Is there a bond in the 6hσu state of Li₂⁵⁺?

An electron in ℝ³ has H = −½Δ − 3/r_A − 3/r_B in atomic units, with A and B fixed R apart. In ξ = (r_A+r_B)/R and η = (r_B−r_A)/R, the level that becomes 6h in the united atom, 6hσu, has axial angular momentum m = 0, no node in ξ and 5 nodes in η. With its energy E(R), does W = E + 9/R have a well, or dip under its limit at infinite R?

Bounds are rounded outwards (lower ones down, upper ones up), with distances after "good to" rounded up. The percentage and the limit on t come from the printed numbers, and are rounded down.

At large R, 6hσu becomes the antisymmetric pair of n = 3 parabolic states with n₁ = 0, n₂ = 2, at −1/2. There W ≈ −1/2 + 6/R − 9/R² − 24/R³ (uncertified), which repels at long range through the charges 3 and 2 of the fragments.

With E = −2p²/R², 2r_Ar_B(H−E) is the sum of X = −∂(ξ²−1)∂ + p²(ξ²−1) − 6Rξ on ξ > 1 and Y = −∂(1−η²)∂ + p²(1−η²) on |η| < 1. X's lowest eigenvalue α and Y's sixth β grow with p and cancel at the level, so 6hσu lies above a trial energy exactly when α + β > 0 there. On Laguerre and Legendre series, X and Y are diagonal plus a sum of squares. Dropping the squares beyond a cut gives exact floors under α and β, and zeroing the coefficients beyond it gives ceilings. At R = 14, cuts at N Laguerre and L Legendre terms of the right parity give:
N | L | W ≥ | W ≤ | above −1/2?
2 | 4 | −0.202 | −0.094 | yes
2 | 5 | −0.134 | −0.114 | yes
2 | 6 | −0.120 | −0.116 | yes

By the virial theorem the product RE falls as R grows, with slope −⟨−½Δ⟩. So a floor under E at R keeps W ≥ −1/2 inwards as far as (RE + 9)/(−1/2). From R = 80:
E(80) ≥ −0.539, so RW ≥ 80×(−0.539) + 9 = −34.12, good to 69.
E(69) ≥ −0.546, so RW ≥ 69×(−0.546) + 9 = −28.674, good to 58.
E(58) ≥ −0.555, so RW ≥ 58×(−0.555) + 9 = −23.19, good to 47.
E(47) ≥ −0.569, so RW ≥ 47×(−0.569) + 9 = −17.743, good to 36.
E(36) ≥ −0.591, so RW ≥ 36×(−0.591) + 9 = −12.276, good to 25.
E(25) ≥ −0.637, so RW ≥ 25×(−0.637) + 9 = −6.925, good to 14.
E(14) ≥ −0.76, so RW ≥ 14×(−0.76) + 9 = −1.64, good to 4.
E(4) ≥ −0.546, so RW ≥ 4×(−0.546) + 9 = 6.816, which isn't negative.
These 8 steps (20 ms) prove W ≥ −1/2 for all R ≤ 80. They exclude neither a well above −1/2 nor one beyond 80. The 6/R alone would allow steps of 6/(1/2) ≈ 12; the first is 11, and the shortest but the last 10.

At R = 14, E ≤ −0.7597 lies at least 0.259 under −1/2, which is at least 40.2% of the repulsion 9/14. Multiplying both charges by t and dividing R by t multiplies E by t² and the repulsion by t³, so 6hσu would dip under its limit for t < 0.402.